19 particles with the Gaussian core exp(−4r²) in a periodic 2D cell

19 identical classical particles lie in a periodic cell of area 19, which is a 1 : 3 rectangle. They and their images interact by v(r) = exp(−4r²). Enclose e₀, the least value of the energy per particle e.

Bounds, including those on the frustration, are rounded outwards (lower ones down, upper ones up). Gaps come from the printed bounds.

The edges are 2.517, 7.55, and the wave exp(2πik·x) with indices (n₁ n₂) has k² = q/57, where q = 9n₁² + n₂². Take Ewald's split v = s + w with s = v and w = 0, as this Gaussian is narrow, and let a hat denote the Fourier transform. Then e = b + ½ Σ s(r) + ½ Σ m ŵ(k). The first sum is over a particle's partners and images, averaged over particles, and the second over k ≠ 0, with m = |Σ exp(2πik·x)|²/361. The constant is b = [ŵ(0) − w(0)]/2 = 0. Both sums are nonnegative, so e₀ ≥ 0.

A Bravais lattice fits if its reciprocal basis has integer indices with determinant ±19. The best found are:
basis | q | first three r (partners) | ½ Σ s | e, at most
(1 7) (2 −5) | 58, 61 | 1.009 (2), 1.034 (2), 1.221 (2) | 0.03350 | 0.03350
(1 6) (3 −1) | 45, 82 | 0.889 (2), 1.199 (2), 1.221 (2) | 0.0483 | 0.0483
(2 −3) (1 8) | 45, 73 | 0.889 (2), 1.132 (2), 1.364 (2) | 0.0492 | 0.0492
(2 −1) (1 9) | 37, 90 | 0.806 (2), 1.257 (2), 1.383 (2) | 0.0769 | 0.0769
None of 304 numerical descents beats the first.

Following Delsarte and Yudin, move a function g(x) = Σ g_k cos(2πk·x)/19 from the first sum to the second. Both stay nonnegative if g lies below s summed over images and g_k ≥ −ŵ(k), and the bound rises by [g₀ − g(0)]/2. Linear programs find g, and Taylor bounds on boxes prove the inequality. Gaps are relative to the 0.0335 between b and the upper bound. The relaxed (dual) optimum can give an unused wave an impossible m ≤ −0.002, and the first with k² < 5.5 is named.
q up to | waves | lower bound | gap | violated | seconds
18 | 22 | 0.0103 | 69% | m(1 4) = −0.68 | 0.2
37 | 40 | 0.02840 | 15% | m(2 2) = −0.27 | 0.3
61 | 66 | 0.03149 | 6.0% | m(1 9) = −0.35 | 0.3
121 | 128 | 0.03201 | 4.4% | m(1 11) = −0.26 | 0.6
181 | 198 | 0.03246 | 3.1% | m(4 7) = −0.038 | 0.7
277 | 294 | 0.03249 | 3.0% | m(1 17) = −0.18 | 0.6
So 0.03249 ≤ e₀ ≤ 0.03350.

Some waves of the best certificate, with m averaged over those related by symmetry (uncertified; 0 means zero within the solvers' tolerance):
indices | number | q | k | g_k | m, relaxed | m, trial
(0 1) | 2 | 1 | 0.132 | 0.260 | 0 | 0
(0 2) | 2 | 4 | 0.265 | 0.219 | 0 | 0
(0 3) | 2 | 9 | 0.397 | 0.161 | 0 | 0
(0 6) | 2 | 36 | 0.795 | 0.0204 | 0 | 0
(2 1) | 4 | 37 | 0.806 | 0.00759 | 0 | 0
(2 2) | 4 | 40 | 0.838 | 0.00461 | 0 | 0
(1 6) | 4 | 45 | 0.889 | 0.00445 | 0 | 0
(2 3) | 4 | 45 | 0.889 | 0.0014 | 0 | 0
(0 7) | 2 | 49 | 0.927 | 0.00458 | 0 | 0
(2 4) | 4 | 52 | 0.955 | 0 | 0.16 | 0
(1 7) | 4 | 58 | 1.009 | 0 | 0.19 | 0.50
(2 5) | 4 | 61 | 1.034 | 0 | 0.45 | 0.50
(0 8) | 2 | 64 | 1.060 | 0 | 0.10 | 0
(2 6) | 4 | 72 | 1.124 | 3.6×10⁻⁵ | 0 | 0
(1 8) | 4 | 73 | 1.132 | 0 | 0.12 | 0
(0 9) | 2 | 81 | 1.192 | 0 | 0.40 | 0
(3 0) | 2 | 81 | 1.192 | 2.6×10⁻⁵ | 0 | 0
(3 1) | 4 | 82 | 1.199 | 0 | 0.021 | 0
(2 7) | 4 | 85 | 1.221 | 1.4×10⁻⁵ | 0 | 0
(3 2) | 4 | 85 | 1.221 | 0 | 0.31 | 0.50
(1 12) | 4 | 153 | 1.638 | 0.00040 | 0 | 0.50
Over all waves, and from unrounded values, the trial's ½ Σ (ŵ + g_k) m is 40% of the gap, with 40% from (1 12), and its pairs' s − g is the rest.

The infinite triangular crystal has e = 0.029597. This cell provably frustrates it, by between 0.0028 and 0.0040 per particle.